Raising a lower bound a few operators at a time: two Be–O π bonds of BeO at 1.50 Å

BeO, with its nuclei 1.50 Å apart along z. We keep 4 electrons in 4 localized RHF/cc-pVTZ orbitals, and freeze the other 8. Filled in the mean field: 1 = πx(Be–O), 2 = πy(Be–O). Empty: 3 = πx*(Be–O), 4 = πy*(Be–O).

Let a_p and b_p remove an up and a down electron from orbital p, and E_pq = a_p†a_q + b_p†b_q. Then H = Σ h_pq E_pq + ½ Σ (pq|rs) (E_pq E_rs − δ_qr E_ps) is defined by these rounded integrals, with h_pq = h_qp and (pq|rs) = (qp|rs) = (rs|pq). Any others are set to zero. That can drop small repulsion integrals, apart from their mean field, which we add to h. With that and the rounding, this H is only a model of the active space. Energies are in millihartree.
h11 = −2077, h22 = −2077, h33 = −1181, h44 = −1181, h13 = 404, h24 = 404
(11|11) = 616, (11|22) = 560, (11|33) = 372, (11|44) = 350, (22|22) = 616, (22|33) = 350, (22|44) = 372, (33|33) = 364, (33|44) = 331, (44|44) = 364
(12|12) = 28, (13|13) = 93, (14|14) = 8, (23|23) = 8, (24|24) = 93, (34|34) = 16
(11|13) = −151, (11|24) = −131, (22|13) = −131, (22|24) = −151, (33|13) = −13, (33|24) = −17, (44|13) = −17, (44|24) = −13
(12|14) = −10, (12|23) = −10, (12|34) = 11, (13|24) = 77, (14|23) = 8, (14|34) = 2, (23|34) = 2

E₀ is the lowest energy of this finite-basis H for 4 electrons with total spin 0. ⟨H⟩ is linear in the moments γ_pq = ⟨E_pq⟩ and Γ(pq|rs) = ⟨E_pq E_rs⟩ − δ_qr γ_ps, the spin-free one- and two-electron reduced density matrices (RDMs). As H is real, we can take the state to be real, with γ_pq = γ_qp and Γ(pq|rs) = Γ(rs|pq) = Γ(qp|sr). Minimizing ⟨H⟩ over all values of the moments that meet a chosen set of necessary conditions is a semidefinite program, and gives a lower bound (the variational 2-RDM method, or bootstrap).

Our operators are the excitations E_pq, the triplet excitations M_pq = √6 b_p†a_q, the singlet pairs S_pq = b_q a_p + b_p a_q, the triplet pairs T_pq = √6 a_q a_p, the hole pairs S† and T†, and c_p = √2 a_p and c†. The square roots only clear fractions. Averaging a state over all directions of its spin leaves γ and Γ unchanged, so we always do so, for trial states too. Then γ and Γ determine the averages of our operators' products. Normal ordering gives
⟨E_pq†E_rs⟩ = δ_pr γ_qs + Γ(qp|rs)
⟨M_pq†M_rs⟩ = 3δ_pr γ_qs − Γ(qp|rs) − 2Γ(qs|rp)
⟨S_pq†S_rs⟩ = Γ(pr|qs) + Γ(ps|qr)
⟨T_pq†T_rs⟩ = Γ(pr|qs) − Γ(ps|qr)
For holes, add 2δ_pq w_rs + 2δ_rs w_pq − δ_ps w_rq − δ_rq w_ps to each Γ(pq|rs), where w = δ − γ.

The N-representability conditions that we impose are:
- Sum rules, two for the number of electrons and one for the total spin: R = Σ γ_pp − 4, R_pq = Σ_r Γ(pq|rr) − 3γ_pq and V_pq = Σ_r Γ(pr|rq) are zero.
- Box bounds: 0 ≤ γ_pp ≤ 2, 0 ≤ Γ(pp|qq) ≤ 4, and any other γ is within ±1 and Γ within ±2.
- ⟨A†A⟩ ≥ 0 for each single operator A above.
- The square O†O has ⟨O†O⟩ ≥ 0 for every real combination O of the operators in a chosen basis, so that their moment matrix ⟨A†B⟩ is positive semidefinite. It has a block for each type of operator, and the constant 1 counts as type E. Complete blocks give the P (S, T), Q (S†, T†) and G (E, M) conditions.

This H is small enough to diagonalize, so we do that first. To make a trial state, we take the main kets of the exact lowest state, and optimize and round their amplitudes. This trial state, which we don't normalize, gives an upper bound. In its kets, pq creates the singlet pair a_p†b_q† + a_q†b_p†, and pp creates a_p†b_p†.
ψ = 200|11 22⟩ − 25|11 44⟩ − 25|22 33⟩ − 17|13 24⟩ + 10|11 24⟩ + 10|13 22⟩ + 7|13 44⟩ + 7|24 33⟩ + 3|12 34⟩
Its energy is U ≈ −4941.872, and its correlation energy, counted from its first ket, is 50. The orbitals hold 1.93, 1.93, 0.07 and 0.07 electrons. By the gap we mean U minus the lower bound, and by a gain or loss a rise or fall of the lower bound. We also solve with complete blocks beforehand, and use that bound and E₀ to judge our progress and decide when to stop.

We start with these operators in the basis:
Complete blocks: S, S†, T, T†
The bound is then −5047.7.

At each step we look for single operators or small groups that would rule out the current minimizer, and shortlist them, mainly by cheap estimates that use ψ. We try each candidate by solving again, and keep the one that raises the bound most per operator. Those that we show or work through are picked afterwards: the winner, and a sample that favours large gains and violations. Choices are made before rounding, and ties or very near ties are broken arbitrarily. Gains, losses and computed bounds follow from the rounded gaps, so a very small gain or loss shows as zero. Moments, matrix entries, weights and other diagnostics are each rounded from unrounded values, so they can disagree in the last digits, or show as zero when small. Numbers are computed in floating point unless they are called proved. Proved bounds are rounded outwards, and the windows between them come from the printed numbers, as do percentages. By the minimizer we mean the optimal moments, taken near their analytic centre if they aren't unique.

The dual solution is a certificate: it writes ⟨H⟩ as the bound plus nonnegative terms, such as weighted squares. A term's slack is its value in ψ, so the slacks add up to the gap and show where the bound, or ψ, falls short. In a tight certificate, an operator's square can therefore have a large weight only if the operator nearly annihilates ψ. A certificate's split into squares isn't unique, so squares that we quote in different places can come from different splits. If a square averages to −v at the minimizer, forcing it up to zero should raise the bound by about kv²/2, where k is its stiffness. A new operator often gains more than that, since it allows other squares too. One extra solve gives the stiffness of every square: 1/k = gᵀ(∇²Φ)⁻¹g, where g is the gradient of that average with respect to the independent moments, and Φ = −μ Σ log det is the interior-point solver's barrier, summed over the blocks and scalar inequalities, at the central path's point with μ = gap/200.

Step 1. The gap is 105.8. We try 18 candidates, and show 3.
Terms with most slack, taking at most one from each block: the square of T12† + 0.44 T34† + 0.28 T14† − 0.28 T23† with weight 26 has 20; the square of T34 + 0.44 T12 − 0.28 T14 + 0.28 T23 with weight 26 has 20.
(a) The minimizer has Γ(13|24) = −1.10 (−0.33 in ψ; coefficient 154 in ⟨H⟩, counting every term with this moment), γ11 = 1.75, γ44 = 0.25, Γ(11|11) = 1.68, Γ(11|13) = 0.34, Γ(11|24) = 0.68, Γ(13|31) = 0.07 and Γ(24|42) = 0.07. For O = E24 + 0.5 E31 − 0.2 E11,
⟨O†O⟩ = [γ44 + Γ(24|42)] + 0.25[γ11 + Γ(13|31)] + 0.04[γ11 + Γ(11|11)] + Γ(13|24) − 0.4Γ(11|24) − 0.2Γ(11|13) = 0.32 + 0.46 + 0.14 − 1.10 − 0.27 − 0.07 = −0.52, against 0.36 in ψ.
Adding E11, E24 and E31 would give the enlarged matrix the lowest eigenvalue −0.42, whose eigenvector's square has stiffness 360, which suggests a gain of 32. They gain 26.1.
(b) For O = E24 + 0.5 E31,
⟨O†O⟩ = [γ44 + Γ(24|42)] + 0.25[γ11 + Γ(13|31)] + Γ(13|24) = 0.32 + 0.46 − 1.10 = −0.32, against 0.27 in ψ.
Adding E24 and E31 would give eigenvalue −0.26 and stiffness 340, so we expect 11. They gain 13.6.
(c) The minimizer has Γ(13|24) = −1.10 (−0.33 in ψ; coefficient 154 in ⟨H⟩). For A = E13, B = E42 and C = E11,
⟨A†A⟩ = γ33 + Γ(13|31) = 0.32
⟨A†B⟩ = Γ(13|24) = −1.10, ⟨B†B⟩ = γ22 + Γ(24|42) = 1.82
⟨A†C⟩ = γ13 + Γ(11|13) = 0.57, ⟨B†C⟩ = Γ(11|24) = 0.68, ⟨C†C⟩ = γ11 + Γ(11|11) = 3.43
So O = A + 0.6B − 0.2C has ⟨O†O⟩ = −0.60, against 0.50 in ψ.
Adding E11, E13 and E42 would give eigenvalue −0.44 and stiffness 420, so we expect 41. They gain 33.0.
We keep E11, E13 and E42. The new certificate has E11 in the square of E13 + 0.43 E42 − 0.21 E11, with weight 85.

Step 2. The gap is 72.8. We try 20 candidates, and show 6.
Slack in each block or other part of the certificate, leaving out any that rounds to zero: E 24, S 15, S† 12, T 11, T† 11.
Terms with most slack: the square of E13 + 0.43 E42 − 0.21 E11 with weight 85 has 24; the square of T14 − 0.72 T23 + 0.32 T34 − 0.2 T12 with weight 15 has 8.
The minimizer has γ22 = 1.790 (1.93 in ψ), Γ(22|24) = 0.283 (0.07 in ψ; coefficient −302 in ⟨H⟩), Γ(22|22) = 1.768, Γ(22|44) = 0.05 and Γ(24|42) = 0.05. For O = M22 + 0.2 M42,
⟨O†O⟩ = [3γ22 − 3Γ(22|22)] + 0.04[3γ22 − 2Γ(22|44) − Γ(24|42)] − 1.2Γ(22|24) = 0.066 + 0.209 − 0.340 = −0.065, against 0.26 in ψ.
Adding M22 and M42 would give eigenvalue −0.069 and stiffness 56, so we expect 0.1. They gain 0.2.
Other candidates:
add | lowest eigenvector of the enlarged matrix | eigenvalue −v | eigenvector's square in ψ | k | kv²/2 | gain
E24 | 0.7 E24 + 0.6 E13 + 0.4 E42 − 0.2 E11 | −0.42 | 0.30 | 380 | 34 | 24.6
E24, E31 | 0.6 E24 + 0.6 E13 + 0.3 E42 + 0.3 E31 + … | −0.77 | 0.27 | 180 | 53 | 50.1
M13, M31 | 0.9 M13 − 0.3 M31 | −0.028 | 0.33 | 63 | <0.1 | 0.1
M24, M42 | M24 − 0.3 M42 | −0.070 | 0.24 | 59 | 0.1 | 0.2
M42, M44 | M44 − 0.2 M42 | −0.069 | 0.19 | 56 | 0.1 | 0.2
We keep E24 and E31. The new certificate has E31 in the square of E13 + 0.87 E24 + 0.44 E42 + 0.38 E31 + …, with weight 61, and its cross terms with E31 supply 46 of the coefficient 93 of Γ(13|13) in ⟨H⟩.

Step 3. The gap is 22.67. We try 16 candidates, and show 8.
Terms with most slack: the square of E13 + 0.87 E24 + 0.44 E42 + 0.38 E31 + … with weight 61 has 16.
(a) The minimizer has γ22 = 1.81 (1.93 in ψ) and Γ(33|44) = 0.15 (0.04 in ψ). For A = M12, B = M43 and C = M34,
⟨A†A⟩ = 3γ22 − 2Γ(11|22) − Γ(12|21) = 0.25
⟨A†B⟩ = −Γ(12|34) − 2Γ(14|32) = 0.25, ⟨B†B⟩ = 3γ33 − 2Γ(33|44) − Γ(34|43) = 0.25
⟨A†C⟩ = −Γ(12|43) − 2Γ(13|42) = −0.24, ⟨B†C⟩ = −3Γ(34|34) = 0.15, ⟨C†C⟩ = 3γ44 − 2Γ(33|44) − Γ(34|43) = 0.35
So O = A − 0.9B + 0.8C has ⟨O†O⟩ = −0.37, against 0.14 in ψ.
Adding M12, M34 and M43 would give eigenvalue −0.16 and stiffness 75, so we expect 1.0. They gain 0.71.
(b) The minimizer has γ22 = 1.808 (1.93 in ψ), Γ(24|42) = 0.098 (0.04 in ψ; coefficient 93 in ⟨H⟩), Γ(44|44) = 0.112 (0.03 in ψ), γ44 = 0.192, Γ(22|22) = 1.727 and Γ(22|44) = 0.098. For O = M22 + M44,
⟨O†O⟩ = [3γ22 − 3Γ(22|22)] + [3γ44 − 3Γ(44|44)] − 2[Γ(22|44) + 2Γ(24|42)] = 0.243 + 0.240 − 0.588 = −0.105, against 0.005 in ψ.
Adding M22 and M44 would give eigenvalue −0.053 and stiffness 34, so we expect 0.05. They gain 0.01.
(c) The minimizer has Γ(14|34) = 0.07 (0.00 in ψ; coefficient 4 in ⟨H⟩) and Γ(24|33) = −0.14 (−0.05 in ψ; coefficient −34 in ⟨H⟩). For A = M14, B = M23 and C = M43,
⟨A†A⟩ = 3γ44 − 2Γ(11|44) − Γ(14|41) = 0.28
⟨A†B⟩ = −2Γ(12|34) − Γ(14|32) = 0.25, ⟨B†B⟩ = 3γ33 − 2Γ(22|33) − Γ(23|32) = 0.28
⟨A†C⟩ = −3Γ(14|34) = −0.21, ⟨B†C⟩ = −Γ(23|34) − 2Γ(24|33) = 0.20, ⟨C†C⟩ = 3γ33 − 2Γ(33|44) − Γ(34|43) = 0.25
So O = A − B + C has ⟨O†O⟩ = −0.51, against 0.15 in ψ.
Adding M14, M23 and M43 would give eigenvalue −0.16 and stiffness 78, so we expect 1.0. They gain 0.72.
Gains from other candidates: the constant → 12.58; E22 → 0.53; E33 → 12.77; E44 → 15.25; M22 and M24 → 0.00.
We keep E44, which counts the electrons in πy*(Be–O).

Step 4. The gap is 7.42. We try 21 candidates.
Slack by part: single operators 0.1, E 4.0, S 1.1, S† 1.6, T 0.3, T† 0.3.
Terms with most slack: the square of E24 + 0.81 E13 + 0.73 E44 + 0.31 E31 + … with weight 102 has 4.0.
As a check, we then solve for each operator not yet in block E, with these gains: the constant → 3.42; E12 → 0.00; E14 → 0.00; E21 → 0.00; E22 → 0.72; E23 → 0.00; E32 → 0.00; E33 → 4.68; E34 → 0.00; E41 → 0.00; E43 → 0.00.
The best of these is also the best of our candidates. We keep E33, which counts the electrons in πx*(Be–O). The new certificate has E33 in the square of E24 + 0.98 E13 + 0.58 E44 + 0.48 E33 + …, with weight 102.

Step 5. The gap is 2.738. We try 16 candidates, and show 8.
Terms with most slack: the square of E13 + E24 + 0.59 E44 + 0.49 E33 + … with weight 101 has 0.9; the square of S24† + 0.97 S13† − 0.76 S22† − 0.7 S11† + … with weight 6.5 has 0.45; the square of S13 + S24 + 0.39 S33 + 0.38 S44 + … with weight 3.6 has 0.36.
(a) The minimizer has Γ(14|32) = −0.036 (0.00 in ψ; coefficient 16 in ⟨H⟩), γ33 = 0.08, γ44 = 0.08, Γ(14|41) = −0.08 and Γ(23|32) = −0.08. For O = E14 + E23,
⟨O†O⟩ = [γ44 + Γ(14|41)] + [γ33 + Γ(23|32)] + 2Γ(14|32) = 0.000 + 0.000 − 0.072 = −0.072, against 0.027 in ψ.
Adding E14 and E23 would give eigenvalue −0.036 and stiffness 3500, so we expect 2.3. They gain 0.700, though neither helps alone.
(b) The minimizer has Γ(12|34) = −0.04 (0.00 in ψ; coefficient 22 in ⟨H⟩) and Γ(14|32) = −0.04 (0.00 in ψ; coefficient 16 in ⟨H⟩). For A = M14, B = M23 and C = M43,
⟨A†A⟩ = 3γ44 − 2Γ(11|44) − Γ(14|41) = 0.09
⟨A†B⟩ = −2Γ(12|34) − Γ(14|32) = 0.108, ⟨B†B⟩ = 3γ33 − 2Γ(22|33) − Γ(23|32) = 0.09
⟨A†C⟩ = −3Γ(14|34) = −0.05, ⟨B†C⟩ = −Γ(23|34) − 2Γ(24|33) = 0.07, ⟨C†C⟩ = 3γ33 − 2Γ(33|44) − Γ(34|43) = 0.16
So O = A − B + 0.6C has ⟨O†O⟩ = −0.12, against 0.11 in ψ.
Adding M14, M23 and M43 would give eigenvalue −0.054 and stiffness 550, so we expect 0.80. They gain 0.303.
Gains from other candidates: E12 and E14 → 0.190; E12, E14 and E23 → 0.916; E14, E23 and E34 → 0.939; E14 and E34 → 0.208; M12, M14 and M23 → 0.304; M14 and M23 → 0.119.
We keep E14 and E23. Since E14 takes an electron from the nearly empty πy*(Be–O), it nearly annihilates ψ, and its square averages to only 0.014 there. The new certificate has E14 in the square of E14 + 0.54 E23, with weight 19.

Step 6. The gap is 2.038. We try 15 candidates, and show 9.
add | eigenvector | −v | in ψ | k | kv²/2 | gain
E12 | E14 + 0.3 E12 − 0.08 E23 | −0.0069 | 0.0054 | 4700 | 0.11 | 0.216
E12, E21, E41 | 0.8 E23 − 0.6 E14 + 0.2 E21 − 0.2 E12 + … | −0.011 | 0.0019 | 1700 | 0.10 | 0.576
E32 | E14 − 0.2 E23 − 0.05 E32 | −0.0041 | 0.0064 | 4600 | 0.039 | 0.129
E34 | E14 − 0.3 E34 − 0.03 E23 | −0.0071 | 0.0053 | 5900 | 0.15 | 0.239
E41 | E23 − 0.3 E14 − 0.05 E41 | −0.0041 | 0.0066 | 3800 | 0.032 | 0.111
E43 | E23 − 0.3 E43 − 0.04 E14 | −0.0070 | 0.0053 | 5700 | 0.14 | 0.225
M11, M33 | 0.7 M33 + 0.7 M11 | −0.016 | 0.0025 | 1700 | 0.22 | 0.312
M11, M33, M44 | 0.7 M11 + 0.7 M33 − 0.1 M44 | −0.018 | 0.0046 | 1300 | 0.21 | 0.312
M22, M44 | 0.7 M44 + 0.7 M22 | −0.016 | 0.0025 | 1700 | 0.22 | 0.311
We keep E34, which moves an electron from πy*(Be–O) to πx*(Be–O). Since E34 takes an electron from the nearly empty πy*(Be–O), it nearly annihilates ψ, and its square averages to only 0.060 there. The new certificate has E34 in the square of E14 − 0.28 E34 + 0.18 E23, with weight 49.

Step 7. The gap is 1.799. We try 13 candidates, and show 7.
Slack by part: single operators 0.04, E 1.23, S 0.07, S† 0.26, T 0.10, T† 0.10.
Terms with most slack: the square of E13 + 0.98 E24 + 0.58 E44 + 0.48 E33 + … with weight 105 has 0.87.
(a) The minimizer has Γ(33|33) = 0.041 (0.033 in ψ). For A = M11 and B = M33,
⟨A†A⟩ = 3γ11 − 3Γ(11|11) = 0.103
⟨A†B⟩ = −Γ(11|33) − 2Γ(13|31) = −0.115, ⟨B†B⟩ = 3γ33 − 3Γ(33|33) = 0.104
So O = A + B has ⟨O†O⟩ = −0.023, against 0.0050 in ψ.
Adding M11 and M33 would give eigenvalue −0.012 and stiffness 2900, so we expect 0.21. They gain 0.228.
(b) The minimizer has Γ(14|41) = −0.069 (−0.059 in ψ; coefficient 8 in ⟨H⟩). For A = E14, B = E34 and C = E32,
⟨A†A⟩ = γ44 + Γ(14|41) = 0.0056
⟨A†B⟩ = Γ(14|43) = 0.019, ⟨B†B⟩ = γ44 + Γ(34|43) = 0.07
⟨A†C⟩ = Γ(14|23) = 0.123, ⟨B†C⟩ = γ24 + Γ(23|34) = 0.07, ⟨C†C⟩ = γ22 + Γ(23|32) = 1.86
So O = A − 0.2B − 0.06C has ⟨O†O⟩ = −0.0056, against 0.00074 in ψ.
Adding E32 would give eigenvalue −0.0056 and stiffness 30000, so we expect 0.47. It gains 0.407.
(c) The minimizer has Γ(23|32) = −0.070 (−0.059 in ψ; coefficient 8 in ⟨H⟩). For A = E23 and B = E41,
⟨A†A⟩ = γ33 + Γ(23|32) = 0.0055
⟨A†B⟩ = Γ(14|23) = 0.123, ⟨B†B⟩ = γ11 + Γ(14|41) = 1.86
So O = A − 0.07B has ⟨O†O⟩ = −0.0026, against 0.0055 in ψ.
Adding E41 would give eigenvalue −0.0029 and stiffness 9500, so we expect 0.040. It gains 0.053.
Gains from other candidates: E12 → 0.145; E21 → 0.004; E43 → 0.005; M22 and M44 → 0.228.
We keep E32, which moves an electron from πy(Be–O) to πx*(Be–O). To see why E14 and E32 go together, note that E14|13 24⟩ = −E32|11 22⟩ and E14|12 34⟩ = −E32|11 22⟩. In ψ, |13 24⟩, |12 34⟩ and |11 22⟩ have amplitudes −17, 3 and 200, so they cancel in E14 − 0.07 E32. Its square averages to 0.0055 in ψ, against 0.014 for E14 alone. The new certificate has E32 in the square of E14 − 0.24 E34 + 0.11 E23 − 0.04 E32, with weight 82, and its cross terms with E32 supply 1.8 of the coefficient 4 of Γ(23|34) in ⟨H⟩.

With 11 operators added, the bound is −4943.264 and the gap is 1.392. We stop here, because little is left to gain in this way.

To judge what completing one block would gain, we can add up kv²/2 over the negative eigenvectors that it would have at the last minimizer:
block | lowest eigenvalue | Σ kv²/2 | gain
E | −0.0076 | 0.33 | 0.316
M | −0.017 | 0.28 | 0.205
Completing every block, which gives all of P, Q and G, would leave a gap of 1.011. Adding the T1 and T2 conditions as well, ⟨O†O + OO†⟩ ≥ 0 for every cubic O, would leave 0.197.

Call an orbital full if it holds over 1.5 electrons in ψ, empty if under 0.5, and otherwise half-full. This is what the bound loses when a whole class of operators is taken out of the basis, leaving aside the constant and any linear operators:
block | takes electrons from | puts them into | operators | loss
E | full | full | 1 | 37.4
E | empty | full | 4 | 104.4
E | full | empty | 3 | 104.4
E | empty | empty | 3 | 21.26
S | full, full | – | 3 | 0.636
S | empty, full | – | 4 | 2.10
S | empty, empty | – | 3 | 26.02
S† | – | full, full | 3 | 49.4
S† | – | empty, full | 4 | 10.70
S† | – | empty, empty | 3 | 1.315
T | full, full | – | 1 | 0.000
T | empty, full | – | 4 | 0.000
T | empty, empty | – | 1 | 0.000
T† | – | full, full | 1 | 0.000
T† | – | empty, full | 4 | 0.000
T† | – | empty, empty | 1 | 0.000

For a proof in whole numbers, we take the conditions that we chose, and leave out operators or split blocks wherever that loses little. We then search for whole numbers near their sum-of-squares certificate for 100⟨H⟩, by lattice reduction and simulated annealing, having found nothing good enough for 20⟨H⟩ or 40⟨H⟩. Each Gram matrix Z below is given by its lower triangle. It is positive semidefinite, since in Gaussian elimination every pivot is positive, and so Σ Z_AB ⟨A†B⟩ ≥ 0.

E13: 12860
E24: 7876 12766
E44: 6719 5634 3805
E33: 4522 5511 2887 2538
E42: 3081 2862 1796 1420 858
E31: 2882 3047 1751 1456 848 853
E11: −1147 −1136 −682 −553 −328 −327 126
Pivots: 12860, 7942, 4.0, 1.6, 0.13, 0.04, 0.01

E14: 8015
E34: −2028 524
E23: 900 −224 151
E32: −388 99 −46 19
Pivots: 8015, 11, 49, 0.003

S44: 1992
S33: 374 1393
S24: 905 314 439
S13: 191 543 150 221
S22: 239 59 111 29 29
S11: 55 152 41 60 8 17
Pivots: 1992, 1323, 12, 3.0, 0.11, 0.06

S34: 2603
S23: 1028 441
S12: 292 114 33
Pivots: 2603, 35, 0.19

S11†: 6409
S22†: 692 5783
S13†: −3041 −529 1457
S24†: −541 −2698 350 1276
S33†: 732 164 −350 −102 85
S44†: 145 655 −91 −307 26 75
Pivots: 6409, 5708, 7.0, 10, 0.02, 0.02

S12†: 10868
S23†: −3332 1433
S14†: −1355 38 533
S34†: 1088 −330 −139 109
Pivots: 10868, 411, 18, 0.05

T12†: 3096
T14†: −941 1327
T23†: −85 1062 1036
T34†: 192 −64 −11 12
Pivots: 3096, 1041, 2.3, 0.06

T24†: 5381
T13†: 600 120
Pivots: 5381, 53

Sum rules: −86938 R + 23206 R11 − 19934 R13 + 18797 R22 − 18680 R24 + 13293 R33 + 11298 R44 − 5384 V11 + 4606 V13 + 379 V22 − 1172 V24 − 587 V33 − 1037 V44
Subtract the averages of all these from 100⟨H⟩. For example, these coefficients of 100⟨H⟩ split as follows:
γ13: 80800 = 618 (E) + 20506 (S†) − 126 (T†) + 59802 (sum rules)
γ24: 80800 = 3790 (E) + 15390 (S†) + 5580 (T†) + 56040 (sum rules)
Γ(11|13): −30200 = −2948 (E) + 240 (S) − 12164 (S†) − 15328 (sum rules)
Γ(11|24): −26200 = −2928 (E) − 2710 (S†) − 1882 (T†) − 18680 (sum rules)
Γ(12|21): 2800 = 33 (S) + 10868 (S†) − 3096 (T†) − 5005 (sum rules)
Γ(13|13): 9300 = 5764 (E) + 608 (S) + 2928 (S†)
Γ(13|22): −26200 = 228 (S) − 6664 (S†) + 170 (T†) − 19934 (sum rules)
Γ(13|24): 15400 = 12256 (E) + 584 (S) + 2176 (S†) + 384 (T†)
Γ(22|24): −30200 = 444 (S) − 10792 (S†) − 19852 (sum rules)
Γ(24|24): 9300 = 5724 (E) + 956 (S) + 2620 (S†)
The remainder is −494344 + 11γ33 + 9Γ(11|33) + 9Γ(22|44) + 11Γ(33|44), which by the box bounds is at least −494344.
So E₀ ≥ −494344/100. The computed bound was −4943.264, so this shorter proof gives up 0.176.

With the trial state, we have proved −4943.440 ≤ E₀ ≤ −4941.872, a window of 1.568, or 3.1% of ψ's correlation energy. Our earlier diagonalization gave E₀ ≈ −4942.028, so the lower bound is off by 1.412 and the upper by 0.156.